Closed-walk bounds for the Γ-matrix Kitaev model on a bond-depleted square lattice, K = (1, 1, 1, 3)

Spins 3/2, each with five anticommuting Hermitian matrices Γ that square to 1, sit on an infinite square lattice with 1/8 of its bonds removed. Its 2D cell has four sites (A1, A2, B1, B2), and A2(−1,0) is A2 shifted by (−1,0) cells. Each cell's seven bonds form four symmetry classes:
class 1, K₁ = 1: B1–B2 (making dimers)
class 2, K₂ = 1: A1–A2 (making dimers)
class 3, K₃ = 1: A1–A2(−1,0) (making dimers)
class 4, K₄ = 3: A1–B1, A1–B1(0,1), A2–B2, A2–B2(0,1) (making chains)
A site uses a different Γ for each of its bonds in H = Σ K ΓᵢΓⱼ. Bound the ground-state energy per site, e, without assuming a flux sector.

Bounds are rounded outwards (lower ones down, upper ones up), and any percentage after “over” down. Gaps come from the printed bounds.

Kitaev's mapping turns H into free Majorana fermions with conserved bond signs uᵢⱼ = −uⱼᵢ = ±1. For the best signs, e = −⟨|ε|⟩/2, averaged over the eigenvalues ε of Mᵢⱼ = iKuᵢⱼ. Row sums show |ε| ≤ 8. The moments μₙ = ⟨εⁿ⟩ count closed walks, and odd loops cancel against their reverses. Let w₁, w₂, w₃, w₄, w₅, w₆, w₇ be the mean product of iu around these loops, from −1 (π flux) to 1:
w₁: A1–A2–B2–B1, two squares a cell
w₂: A1–A2(−1,0)–B2(−1,1)–A2(−1,1)–A1(0,1)–B1(0,1), one hexagon a cell
w₃: A1–A2–B2(0,1)–A2(0,1)–A1(0,1)–B1(0,1), one hexagon a cell
w₄: A1–B1–B2–A2–B2(0,1)–B1(0,1), one hexagon a cell
w₅: A1–B1–B2–A2–B2(0,1)–A2(0,1)–A1(0,1)–B1(0,1), two octagons a cell
w₆: A1–A2–A1(1,0)–B1(1,0)–A1(1,−1)–A2(0,−1)–B2–B1, four octagons a cell
w₇: A1–A2–B2(0,1)–A2(0,1)–A1(0,1)–A2(−1,1)–B2(−1,1)–A2(−1,0), two octagons a cell
With ΣK² = 20 at A1 and 19 at B1,
  μ₂ = 39/2
  μ₄ = 1195/2 + 36w₁
  μ₆ = 41817/2 + 3132w₁ + 243w₂ + 243w₃ + 243w₄
  μ₈ = 1566899/2 + 199944w₁ + 25920w₂ + 26244w₃ + 25596w₄ + 5832w₅ + 1296w₆ + 648w₇

Cauchy–Schwarz gives e ≥ −√μ₂/2 ≥ −2.2080. An even polynomial that touches t = |ε| from above at 3 and 6 uses more:
  32076 + 6075t² − 108t⁴ + t⁶ − 26244t = (t − 3)²(t − 6)²(99 + 18t + t²) ≥ 0.
Averaging gives 26244⟨|ε|⟩ ≤ 106917 − 756w₁ + 243w₂ + 243w₃ + 243w₄, which is at most 108402, at w₁ = −1, w₂ = 1, w₃ = 1 and w₄ = 1. So e ≥ −18067/8748 > −2.0653.

For a trial sector, take u = 1 along each bond as listed, but −1 on A1–A2(−1,0), A1–B1 and A2–B2(0,1), repeated in every cell. Then w₁ = −1, w₂ = 1, w₃ = 1, w₄ = 1, w₅ = −1, w₆ = −1 and w₇ = 1, and this sector has μ₄ = 1123/2 and μ₆ = 37011/2. Hölder's inequality gives e ≤ −√(μ₂³/μ₄)/2 ≤ −1.8169, and polynomials under |ε| of degree 8, 12 and 60 give −1.9516, −1.9944 and −2.0279. An uncertified band sum is −2.0284.

Any even polynomial above |ε| on [0, 8] bounds e from below once every loop is given its worst flux. A linear program picks one of each degree, and Sturm's theorem checks it. The last two columns describe the uncertified optimum, and like the gap they use the loop relations.
degree | loop types | e ≥ | with loop relations | relative gap to −2.0279 | touches at t | w₁, w₂, w₃, w₄
2 | 0 | −2.2080 | −2.2080 | 8.9% | 4.4 | –
4 | 1 | −2.1346 | −2.1346 | 5.3% | 3.9, 8.0 | −1
6 | 4 | −2.0635 | −2.0635 | 1.8% | 2.7, 5.9 | −1, 1, 1, 1
8 | 7 | −2.0547 | −2.0541 | 1.3% | 2.5, 5.7, 8.0 | −1, 1, 1, 1
10 | 21 | −2.0441 | −2.0402 | 0.61% | 2.0, 4.7, 6.3 | −1, 1, 1, 1
12 | 56 | −2.0423 | −2.0381 | 0.50% | 1.9, 4.5, 6.2, 8.0 | −1, 1, 1, 1
14 | 194 | −2.0411 | −2.0335 | 0.28% | 1.6, 3.7, 5.4, 6.5 | −1, 1, 1, 1
Loops of types 1 and 6 merge into one of type 7, whose sign is their product. That relation requires −w₁ − w₆ − w₇ ≤ 1. Without the relations, the optimum at degree 8 has w₁ = −1, w₆ = −1 and w₇ = −1, which makes the left side 3.

The best lower bound is the table's entry for degree 14 with loop relations, from a separate polynomial that isn't printed. So −2.0335 ≤ e ≤ −2.0279. At degree 14 with the loop relations, w₁ ≥ −0.73 would force e ≥ −2.0278, so over 86% of those squares have π flux; and w₂ ≤ −0.53 would force e ≥ −2.0278, so over 23% of those hexagons have zero flux; and w₃ ≤ 0.64 would force e ≥ −2.0277, so over 82% of those hexagons have zero flux. The 0.0056 between the bounds is too wide for this energy argument to fix the sign of w₂. Only w₁, w₂ and w₃ were tested in this way.